Orientation of ⁸⁹Y³⁵Cl in 100 kV/cm

Treat ⁸⁹Y³⁵Cl as a rigid linear rotor with B = 3.464 GHz. A static field of 100 kV/cm acts on its dipole of 2.7 D (B3LYP/def2-TZVPPD). The coupling is 0.5034 GHz per D·kV/cm. In units of B, rounded, with constants dropped and nuclear spin ignored,

H = J² − 39.2 cos θ,

where θ is the angle between axis and field. The angular momentum J has projection M = 1 on the field. Bound the lowest energy E in this sector, and its ⟨cos θ⟩. All claims are about this model, not about experiment.

Bounds, including derived ones and the tabulated min U and max U, are rounded outwards (lower ones down, upper ones up). Slacks come from the printed numbers.

Put c = cos θ and write the state's θ dependence as (1 − c²)^(1/2)f(c). Then H takes f to −(1 − c²)f″ + 4cf′ + (2 − 39.2c)f. Dropping the derivatives gives E ≥ −37.20, from c = 1. The field-free state f = 1 has ⟨c⟩ = 0 and ⟨c²⟩ = 0.2, so E ≤ 2.00.

For f = exp(∫W dc) the local energy is

U = 2 − 39.2c + 4cW − (1 − c²)(W′ + W²),

and Barta's inequalities put E between its least and greatest values on [−1, 1]. The least is concave in W, so finding a good polynomial W is a convex problem.

W = 3.9 gives U = −13.21 − 23.6c + 15.21c², with minimum −22.365 at c = 0.78.

W = 4.682 − 0.888c gives U ≈ −19.03312 − 12.15677c + 16.69258c² − 8.31523c³ + 0.78854c⁴, with minima −22.0271 at c = 0.68 and −22.0240 at c = 1.

W = 4.9852 − 1.5608c + 0.3823c² gives U ≈ −21.291419 − 4.462c + 10.800438c² − 12.074613c³ + 6.101627c⁴ − 1.193388c⁵ + 0.146153c⁶, with minima −21.98538 at c = 0.51 and −21.98551 at c = 0.87.

In the table, Ritz's upper bound uses a polynomial f of one degree more than W. Degree 25 gives E ≤ −21.98103785, which is 24.0 below the field-free state's energy. Slack is the distance from min U up to that bound, relative to 24.0. The moments are those of the dual optimum, an uncertified distribution on the lowest points of U.

degree of W | min U | slack | max U | Ritz | ⟨c⟩ | ⟨c²⟩ | time
0 | −22.37 | 1.6% | 26 | −13.6 | 0.776 | 0.602 | 30 ms
1 | −22.028 | 0.20% | 19 | −19.4 | 0.774 | 0.620 | 50 ms
2 | −21.9856 | 0.019% | 14 | −21.41 | 0.774 | 0.623 | 80 ms
3 | −21.98190 | 0.0036% | 10 | −21.896 | 0.774 | 0.623 | 100 ms
5 | −21.981074 | 0.00015% | 4 | −21.98057 | 0.774 | 0.623 | 200 ms
7 | −21.9810405 | 1.1×10⁻⁵% | −1 | −21.98103736 | 0.774 | 0.623 | 300 ms

The state of degree 25 has ⟨c⟩ = 0.774 and ⟨c²⟩ = 0.623. Altogether −21.9810405 ≤ E ≤ −21.98103785, or about −76.14 GHz for ⁸⁹Y³⁵Cl. Barta's lower bound is closer than Ritz's upper one at degree 0, 1, 2, 3 and 5. The constant W = 39.2/4 would make U flat, and the bound exact, if the cos²θ coupling were W² ≈ 96.0 in place of 0.

E is concave in the coupling x = 39.2 of cos θ, with slope −⟨cos θ⟩. Lower bounds on either side (each from its own W), with the Ritz bound at x (rounded up), therefore enclose the slope. W of degree 0 gives E ≥ −14.8 at x = 29.2 and E ≥ −30.3 at 49.2, so (−14.8 + 21.9)/10 ≤ ⟨cos θ⟩ ≤ (−21.9 + 30.3)/10, or 0.71 ≤ ⟨cos θ⟩ ≤ 0.84. W of degree 1 gives E ≥ −14.46 at x = 29.2 and E ≥ −29.9 at 49.2, so (−14.46 + 21.98)/10 ≤ ⟨cos θ⟩ ≤ (−21.98 + 29.9)/10, or 0.752 ≤ ⟨cos θ⟩ ≤ 0.792. W of degree 7 gives E ≥ −21.9578127 at x = 39.17 and E ≥ −22.004271 at 39.23, so (−21.9578127 + 21.9810378)/0.03 ≤ ⟨cos θ⟩ ≤ (−21.9810378 + 22.004271)/0.03, or 0.77417 ≤ ⟨cos θ⟩ ≤ 0.77444. The mean dipole of ⁸⁹Y³⁵Cl along the field is between 2.09025 and 2.09099 D.

Gaps and ratios use the printed bounds unless stated. Intermediate decimals and uncertified values are each rounded from full precision. The final lower bound is the table's at degree 7.